Bounds on the spin states of a ligand-bridged chain of ions of spin 1, 1/2 and 1

The cluster has seven orbitals and nine electrons, with model parameters in eV:
- ions A and C: orbitals d₁ and d₂ at ε = −5; U = 6, J = 1
- ligands L and M: orbital p at ε = −3; U = 3
- ion B: orbital d₁ at ε = −1; U = 6
Each atom has Σ εᵢnᵢ + U Σ nᵢ↑nᵢ↓, plus Kanamori's (U − 5J/2)nᵢnⱼ − 2J Sᵢ·Sⱼ + J(c†ᵢ↑c†ᵢ↓cⱼ↓cⱼ↑ + h.c.) for each pair of its orbitals. The hopping −t Σσ (c†ᵢσ cⱼσ + h.c.) has t = 1 for A(d₁)–L(p), B(d₁)–L(p), B(d₁)–M(p) and C(d₁)–M(p).

E(S) is this finite model's lowest energy with total spin S, measured from −21 eV, the rounded minimum without hopping. Which spin is lowest, and how much of the Hilbert space does a proof need?

Bounds are rounded outwards (lower ones down, upper ones up, after a tiny safety margin that can shift even round values). Differences and percentages come from the printed numbers.

Write n(s) for an atom with n electrons and spin s. The atomic multiplets used below are
- A and C: 1(1/2) at −5; 2(1) at −7; 2(0) at −5; 3(1/2) at −2
- L and M: 0(0) at 0; 1(1/2) at −3; 2(0) at −3
- B: 0(0) at 0; 1(1/2) at −1; 2(0) at 4

Sort the states of spin S into classes by the multiplet on each atom, merging classes that differ by a symmetry of the bond pattern. If a state's parts have lengths xₖ, then ⟨H⟩ ≥ Σ fₖxₖ² − 2Σ τₖₗxₖxₗ, where fₖ is class k's atomic energy and τₖₗ, for l < k, is the norm of the hopping between two classes. So this comparison matrix's lowest eigenvalue bounds E(S) from below. H also conserves the parity of the electron count in each of {A(d₁), L(p), B(d₁), M(p), C(d₁)}, A(d₂) and C(d₂), so each parity sector can have its own matrix, and E(S) is at least the least of their bounds. Numerically a lowest state lies in (odd, odd, odd) for S = 1/2, 3/2 and 5/2. There the matrix has 28 classes for S = 1/2, 22 classes for S = 3/2 and six classes for S = 5/2, of which the table lists the main ones.

class | A L B M C | f | τ to earlier rows, S = 1/2 | τ to earlier rows, S = 3/2 | τ to earlier rows, S = 5/2 | x² at the bound, S = 3/2 | true weight
1 | 2(1) 2(0) 1(1/2) 2(0) 2(1) | 0 | – | – | – | 0.820 | 0.857
2 | 2(1) 2(0) 1(1/2) 2(0) 2(0) | 2 | – | – | no such state | 0.016 | 0.00009
3 | 2(1) 2(0) 2(0) 1(1/2) 2(1) | 5 | 1.41 to 1 | 1.41 to 1 | 1.41 to 1 | 0.062 | 0.063
4 | 3(1/2) 1(1/2) 1(1/2) 2(0) 2(1) | 5 | 1.41 to 1, 1.00 to 2 | 1.41 to 1, 1.00 to 2 | 1.41 to 1 | 0.084 | 0.069
5 | 3(1/2) 2(0) 1(1/2) 1(1/2) 2(1) | 5 | – | – | – | 0.0008 | 0.0005
6 | 3(1/2) 2(0) 0(0) 2(0) 2(1) | 6 | 1.41 to 4, 1.41 to 5 | 1.41 to 4, 1.41 to 5 | no such state | 0.005 | 0.003
7 | 2(1) 1(1/2) 2(0) 2(0) 2(0) | 7 | 1.00 to 2 | 1.00 to 2 | no such state | 0.0006 | <10⁻⁵
8 | 2(1) 2(0) 2(0) 1(1/2) 2(0) | 7 | 1.00 to 2 | 1.00 to 2 | no such state | 0.0007 | 0.00008
9 | 2(1) 2(0) 2(0) 2(0) 1(1/2) | 7 | 1.22 to 3, 0.707 to 8 | 1.22 to 3, 0.707 to 8 | no such state | 0.002 | 0.001
10 | 3(1/2) 1(1/2) 1(1/2) 2(0) 2(0) | 7 | 1.00 to 2 | 1.00 to 2 | no such state | 0.0005 | <10⁻⁵
11 | 3(1/2) 1(1/2) 1(1/2) 1(1/2) 3(1/2) | 10 | 1.41 to 4, 1.41 to 10 | 1.41 to 4, 1.00 to 10 | 1.41 to 4 | 0.002 | 0.001
12 | 3(1/2) 1(1/2) 2(0) 1(1/2) 2(1) | 10 | 1.00 to 3, 1.00 to 4, 1.00 to 5, 1.00 to 7 | 1.00 to 3, 1.00 to 4, 1.00 to 5, 1.00 to 7 | 1.00 to 3, 1.00 to 4, 1.00 to 5 | 0.003 | 0.003
13 | 3(1/2) 2(0) 0(0) 1(1/2) 3(1/2) | 11 | 1.00 to 6, 1.73 to 11 | 1.00 to 6, 1.73 to 11 | no such state | 0.0002 | 0.0001
14 | 3(1/2) 0(0) 2(0) 2(0) 2(1) | 13 | 1.22 to 3, 1.41 to 4, 0.707 to 8 | 1.22 to 3, 1.41 to 4, 0.707 to 8 | no such state | 0.003 | 0.002
the rest | … | … | … | … | … | 0.0003 | 0.0002

With their entries unrounded, the whole matrices' lowest eigenvalues are at least −0.846, −0.844 and −0.734. Next, keep all states below a cut in f. Alone they give an upper bound. Keeping their coupling to the rest, whose own block is replaced by floors from its comparison matrix, gives a lower bound. For S = 3/2 the cuts keep 2, 6, 36, 88 and 190 of 224 states. The last row is a verified diagonalization, and the others took 1.9 s in all.

method | E(1/2) | E(3/2) | E(5/2)
classes by charge alone | ≥ −1.201 | ≥ −1.022 | ≥ −0.734
classes by multiplet | ≥ −0.884 | ≥ −0.879 | ≥ −0.734
classes by multiplet and parity | ≥ −0.846 | ≥ −0.844 | ≥ −0.734
cut at 1 eV | [−0.846, 0.001] | [−0.844, 0.001] | [−0.734, 0.001]
cut at 3 eV | [−0.846, 0.001] | [−0.844, 0.001] | [−0.734, 0.001]
cut at 6 eV | [−0.846, −0.701] | [−0.844, −0.701] | [−0.734, −0.701]
cut at 10 eV | [−0.796, −0.718] | [−0.805, −0.722] | [−0.734, −0.701]
cut at 16 eV | [−0.775, −0.773] | [−0.785, −0.783] | [−0.734, −0.733]
all states | [−0.7748, −0.7747] | [−0.7849, −0.7848] | [−0.7340, −0.7339]

For S = 3/2 the multiplet bound in the sector shown misses the last row's upper end by 0.0592 eV, or 7.5% of |E(3/2)|, which measures the gain from hopping. Making the true state's couplings between classes all negative changes nothing, so the slack comes from its parts not attaining the norms and floors. The ground state is a quartet, and the doublet is 10.0 to 10.2 meV higher. Given its upper bound, the rows down to the cut at 16 eV already exclude the other spins shown. Comparing the bounds by multiplet and parity with each other would wrongly favour S = 1/2.

With every hopping scaled, the bound by multiplet and parity and a numerical eigenvector give these brackets.

factor | E(1/2) | E(3/2) | E(5/2) | width/|E(3/2)|
0.25 | [−0.05019, −0.04988] | [−0.05019, −0.04992] | [−0.04970, −0.04969] | 0.54%
0.5 | [−0.2030, −0.1981] | [−0.2029, −0.1989] | [−0.19527, −0.19526] | 2.0%
1.5 | [−1.998, −1.694] | [−1.969, −1.735] | [−1.52103, −1.52102] | 13%
2 | [−3.640, −2.925] | [−3.523, −3.023] | [−2.47357, −2.47356] | 17%